Order of two Bloch levels at k = (1/2, 1, 0) in a base-centred orthorhombic lattice with space group Amm2

A particle in the infinite continuum has H = −∇² + V, with

V = 0.4 C₁ + 0.4 C₂ − 0.6 C₃
C₁ = cos x
C₂ = cos y sin z
C₃ = cos 2x cos y cos z

The coordinates are the phases bᵢ·r of the conventional cell's reciprocal basis, so ∇² = ∂x² + 1.5∂y² + 2∂z², with energies in units of ħ²b₁²/2m. Reciprocal vectors G = (h, j, l) have integer entries with j + l even, and |G|² = h² + 1.5j² + 2l².

At Bloch vector k = (1/2, 1, 0), sector A is even under (x, y, z) → (−x, y, z) and (x, −y, z). Sector B is even under (x, −y, z), and odd under (−x, y, z). Bound their lowest levels, E_A and E_B, and Δ = E_B − E_A.

Bounds are rounded outwards (lower ones down, upper ones up). Percentages, and bounds on Δ for this V, come from the printed numbers.

Term by term V ≥ −(0.4×1 + 0.4×1 + 0.6×1) = −1.4, and subdividing the cell proves V ≥ v = −1.13.

Sector A has symmetrized waves of kinetic energy 1.75, 2.25, 2.25, …, of which twelve are needed.

function | kinetic energy t | mean square
f₁ = cos(x/2) cos y | 1.75 | 1/4
f₂ = cos(x/2) sin z | 2.25 | 1/4
f₃ = cos(3x/2) cos y | 3.75 | 1/4
f₄ = cos(3x/2) cos z | 4.25 | 1/4
f₅ = cos(3x/2) sin z | 4.25 | 1/4
f₆ = cos(5x/2) cos z | 8.25 | 1/4
f₇ = cos(x/2) cos 2y sin z | 8.25 | 1/8
f₈ = cos(x/2) cos y cos 2z | 9.75 | 1/8
f₉ = cos(3x/2) cos 2y cos z | 10.25 | 1/8
f₁₀ = cos(3x/2) cos y sin 2z | 11.75 | 1/8
f₁₁ = cos(5x/2) cos 2y cos z | 14.25 | 1/8
f₁₂ = cos(5x/2) cos y sin 2z | 15.75 | 1/8

C₁f₁ = (1/2) f₁ + (1/2) f₃
C₂f₁ = (1/2) f₂ + (1/2) f₇
C₃f₁ = (1/4) f₄ + (1/4) f₆ + (1/4) f₉ + (1/4) f₁₁
Vf₁ = 0.2 f₁ + 0.2 f₂ + 0.2 f₃ − 0.15 f₄ − 0.15 f₆ + 0.2 f₇ − 0.15 f₉ − 0.15 f₁₁
C₁f₂ = (1/2) f₂ + (1/2) f₅
C₂f₂ = (1/2) f₁ − (1/2) f₈
C₃f₂ = (1/4) f₁₀ + (1/4) f₁₂
Vf₂ = 0.2 f₁ + 0.2 f₂ + 0.2 f₅ − 0.2 f₈ − 0.15 f₁₀ − 0.15 f₁₂

So f₁ has energy θ = 1.75 + 0.2 = 1.95, and squared couplings (after normalization) w₂ = 0.2² = 0.04, w₃ = 0.2² = 0.04, w₄ = 0.15² = 0.0225, w₆ = 0.15² = 0.0225, w₇ = 0.2²/2 = 0.02, w₉ = 0.15²/2 = 0.01125 and w₁₁ = 0.15²/2 = 0.01125. Orthogonal to f₁ and f₂, H ≥ t + v ≥ 2.25 − 1.13 = 1.12. So E = 1.119 is a lower bound if the Schur complement of H − E on f₁ and f₂ is nonnegative. Each other function lowers that by at most the product of its couplings over t + v − E, which leaves 1/4 × [[a, b], [b, c]], with
a = 0.831 − 0.04/1.501 − 0.0225/2.001 − 0.0425/6.001 − 0.01125/8.001 − 0.01125/12.001 ≥ 0.7836
c = 1.331 − 0.04/2.001 − 0.02/7.501 − 0.01125/9.501 − 0.01125/13.501 ≥ 1.3063
b = 0.2
As a > 0 and ac ≥ b², E_A ≥ 1.119. From above, f₁ + u f₂ has energy (1.95 + 0.4 u + 2.45 u²)/(1 + u²), and u = −0.35 gives E_A ≤ 1.880.

Sector B starts at t = 1.75, 2.25, 2.25, …, of which twelve are needed.

function | t | mean square
g₁ = sin(x/2) cos y | 1.75 | 1/4
g₂ = sin(x/2) sin z | 2.25 | 1/4
g₃ = sin(3x/2) cos y | 3.75 | 1/4
g₄ = sin(3x/2) sin z | 4.25 | 1/4
g₅ = sin(3x/2) cos z | 4.25 | 1/4
g₆ = sin(5x/2) cos z | 8.25 | 1/4
g₇ = sin(x/2) cos 2y sin z | 8.25 | 1/8
g₈ = sin(x/2) cos y cos 2z | 9.75 | 1/8
g₉ = sin(3x/2) cos 2y cos z | 10.25 | 1/8
g₁₀ = sin(3x/2) cos y sin 2z | 11.75 | 1/8
g₁₁ = sin(5x/2) cos 2y cos z | 14.25 | 1/8
g₁₂ = sin(5x/2) cos y sin 2z | 15.75 | 1/8

C₁g₁ = −(1/2) g₁ + (1/2) g₃
C₂g₁ = (1/2) g₂ + (1/2) g₇
C₃g₁ = −(1/4) g₅ + (1/4) g₆ − (1/4) g₉ + (1/4) g₁₁
Vg₁ = −0.2 g₁ + 0.2 g₂ + 0.2 g₃ + 0.15 g₅ − 0.15 g₆ + 0.2 g₇ + 0.15 g₉ − 0.15 g₁₁
C₁g₂ = −(1/2) g₂ + (1/2) g₄
C₂g₂ = (1/2) g₁ − (1/2) g₈
C₃g₂ = −(1/4) g₁₀ + (1/4) g₁₂
Vg₂ = 0.2 g₁ − 0.2 g₂ + 0.2 g₄ − 0.2 g₈ + 0.15 g₁₀ − 0.15 g₁₂

Here θ = 1.75 − 0.2 = 1.55, and w₂ = 0.2² = 0.04, w₃ = 0.2² = 0.04, w₅ = 0.15² = 0.0225, w₆ = 0.15² = 0.0225, w₇ = 0.2²/2 = 0.02, w₉ = 0.15²/2 = 0.01125 and w₁₁ = 0.15²/2 = 0.01125. Keeping g₁ and g₂, with E = 1.119 below 2.25 − 1.13:
a = 0.431 − 0.04/1.501 − 0.0225/2.001 − 0.0425/6.001 − 0.01125/8.001 − 0.01125/12.001 ≥ 0.3836
c = 0.931 − 0.04/2.001 − 0.02/7.501 − 0.01125/9.501 − 0.01125/13.501 ≥ 0.9063
b = 0.2
As a > 0 and ac ≥ b², E_B ≥ 1.119. From above, g₁ + u g₂ has energy (1.55 + 0.4 u + 2.05 u²)/(1 + u²), and u = −0.35 gives E_B ≤ 1.480.

So far −0.761 ≤ Δ ≤ 0.361, which leaves the order open. Now let P project on a sector's n functions of least kinetic energy, listed above or not. Ritz's upper bound ignores the rest. Schur's lower bound keeps the couplings to them, but lowers V to −1.13 among them. Aronszajn's lowers W = V + 1.13 ≥ 0 to WP(PWP)⁻¹PW, and also bounds the second level, which Temple's inequality needs.

sector | n | Ritz (upper) | Schur | Aronszajn | Temple | (upper − best lower)/splitting | time
A | 1 | 1.95 | 1.07 | 1.10 | no bound | 215% | 5 ms
A | 3 | 1.880 | 1.802 | 1.808 | 1.615 | 18% | 4 ms
A | 7 | 1.8484 | 1.8389 | 1.8390 | 1.7415 | 2.4% | 3 ms
A | 17 | 1.84144 | 1.84043 | 1.84044 | 1.82099 | 0.25% | 3 ms
A | 38 | 1.8405197 | 1.8405186 | 1.8405186 | 1.8404729 | 0.00028% | 7 ms
B | 1 | 1.55 | 1.03 | 1.07 | no bound | 121% | 4 ms
B | 3 | 1.480 | 1.423 | 1.428 | 1.235 | 13% | 5 ms
B | 7 | 1.4537 | 1.4438 | 1.4439 | 1.3354 | 2.5% | 5 ms
B | 17 | 1.4461 | 1.4450 | 1.4450 | 1.4238 | 0.28% | 5 ms
B | 38 | 1.4451006 | 1.4450994 | 1.4450994 | 1.4450490 | 0.00030% | 8 ms

Hence −0.3954203 ≤ Δ ≤ −0.3954180, and B is lower. Among all the levels at this k (uncertified), E_A is band 3 and E_B is band 1.

First-order perturbation theory gives Δ = −0.4. Second order gives 1.95 − 0.04/0.5 − 0.04/2 − 0.0225/2.5 − 0.0425/6.5 − 0.01125/8.5 − 0.01125/12.5 ≈ 1.8322 for A, which is provably too low, by about 2.1% of |Δ|. For B it gives 1.55 − 0.04/0.5 − 0.04/2 − 0.0225/2.5 − 0.0425/6.5 − 0.01125/8.5 − 0.01125/12.5 ≈ 1.4322, which is provably too low, by about 3.3% of |Δ|.

With λV in place of V, second order predicts Δ ≈ −0.4 λ.

λ | predicted | certified Δ
−1 | 0.400 | [0.395, 0.396]
0.25 | −0.100 | [−0.1000, −0.0999]
0.5 | −0.200 | [−0.200, −0.199]
1 | −0.400 | [−0.396, −0.395]
2 | −0.800 | [−0.765, −0.764]
4 | −1.60 | [−1.39, −1.38]